Projector identities for a valence-bond solid on a tree of five sites

H is a sum over bonds i–j of polynomials in x = Sᵢ·Sⱼ (ħ = 1). Enclose its lowest eigenvalue E₀ for
  (a) spins 1/2, 2, 1/2, 2, 1, with 2x on 1–2, 2–3; x³ + 14x² + 62x on 2–4; x on 4–5
  (b) spins 1, 5/2, 1, 2, 3/2, with 2x on 1–2, 2–3; 4x⁴ + 60x³ + 273x² + 309x on 2–4; 2x on 4–5
  (c) spins 1/2, 2, 1/2, 2, 1, with 2x on 1–2, 2–3; x³ + 14x² + 63x on 2–4; x on 4–5

(a) On a bond of total spin S, x = [S(S+1) − sᵢ(sᵢ+1) − sⱼ(sⱼ+1)]/2, which gives each term's whole spectrum:
bonds | S | x | term
1–2, 2–3 | 3/2, 5/2 | −3/2, 1 | −3, 2
2–4 | 0, 1, 2, 3, 4 | −6, −5, −3, 0, 4 | −84, −85, −87, 0, 536
4–5 | 1, 2, 3 | −3, −1, 2 | −3, −1, 2
The least values give E₀ ≥ 2·(−3) − 87 − 3 = −96.

Following Affleck, Kennedy, Lieb and Tasaki, split each spin s into 2s spins ½, put m singlets on each bond, and symmetrize each site. A bond then has S ≤ sᵢ + sⱼ − m. Expanding this state in coherent states shows that its ⟨x⟩ is (sᵢ + 1)(sⱼ + 1) times the mean of Ωᵢ·Ωⱼ for unit vectors with the weight Π(1 − Ωᵢ·Ωⱼ)ᵐ. On a bond in no loop, that mean is −m/(m + 2). In the valence-bond state,
  1–2, 2–3: m = 1 and S ≤ 3/2, so x = −3/2 and the term is −3
  2–4: m = 2 and S ≤ 2, so (x + 6)(x + 5)(x + 3) = x³ + 14x² + 63x + 90 vanishes and the term is −90 − x, with ⟨x⟩ = 3·3·(−1/2) = −9/2
  4–5: m = 2 and S ≤ 1, so x = −3 and the term is −3
This gives ⟨H⟩ = 2·(−3) − 171/2 − 3 = −189/2 = −94.5.

Hence −96 ≤ E₀ ≤ −94.5, a gap of 15% of the combined range of the leftover multiples of x (10). Numerically (uncertified) E₀ ≈ −94.7304, so the lower bound has 85% of the slack.

(b) The spectra are
bonds | S | x | term
1–2, 2–3 | 3/2, 5/2, 7/2 | −7/2, −1, 5/2 | −7, −2, 5
2–4 | 1/2, 3/2, 5/2, 7/2, 9/2 | −7, −11/2, −3, 1/2, 5 | 238, 473/2, 234, 461/2, 18370
4–5 | 1/2, 3/2, 5/2, 7/2 | −9/2, −3, −1/2, 3 | −9, −6, −1, 6
The least values give E₀ ≥ 2·(−7) + 461/2 − 9 = 415/2 = 207.5.

In the valence-bond state,
  1–2, 2–3: m = 2 and S ≤ 3/2, so x = −7/2 and the term is −7
  2–4: m = 1 and S ≤ 7/2, so (x + 7)(2x + 11)(x + 3)(2x − 1) = 4x⁴ + 60x³ + 273x² + 310x − 231 vanishes and the term is 231 − x, with ⟨x⟩ = 3·(7/2)·(−1/3) = −7/2
  4–5: m = 3 and S ≤ 1/2, so x = −9/2 and the term is −9
This gives ⟨H⟩ = 2·(−7) + 469/2 − 9 = 423/2 = 211.5.

Hence 207.5 ≤ E₀ ≤ 211.5, a gap of 33% of the combined range of the leftover multiples of x (12). Numerically E₀ ≈ 210.3291, so the lower bound has 71% of the slack.

(c) The spectra are
bonds | S | x | term
1–2, 2–3 | 3/2, 5/2 | −3/2, 1 | −3, 2
2–4 | 0, 1, 2, 3, 4 | −6, −5, −3, 0, 4 | −90, −90, −90, 0, 540
4–5 | 1, 2, 3 | −3, −1, 2 | −3, −1, 2
The least values give E₀ ≥ 2·(−3) − 90 − 3 = −99.

In the valence-bond state,
  1–2, 2–3: m = 1 and S ≤ 3/2, so x = −3/2 and the term is −3
  2–4: m = 2 and S ≤ 2, so (x + 6)(x + 5)(x + 3) = x³ + 14x² + 63x + 90 vanishes and the term is −90
  4–5: m = 2 and S ≤ 1, so x = −3 and the term is −3
This gives ⟨H⟩ = 2·(−3) − 90 − 3 = −99. The bounds meet, so E₀ = −99.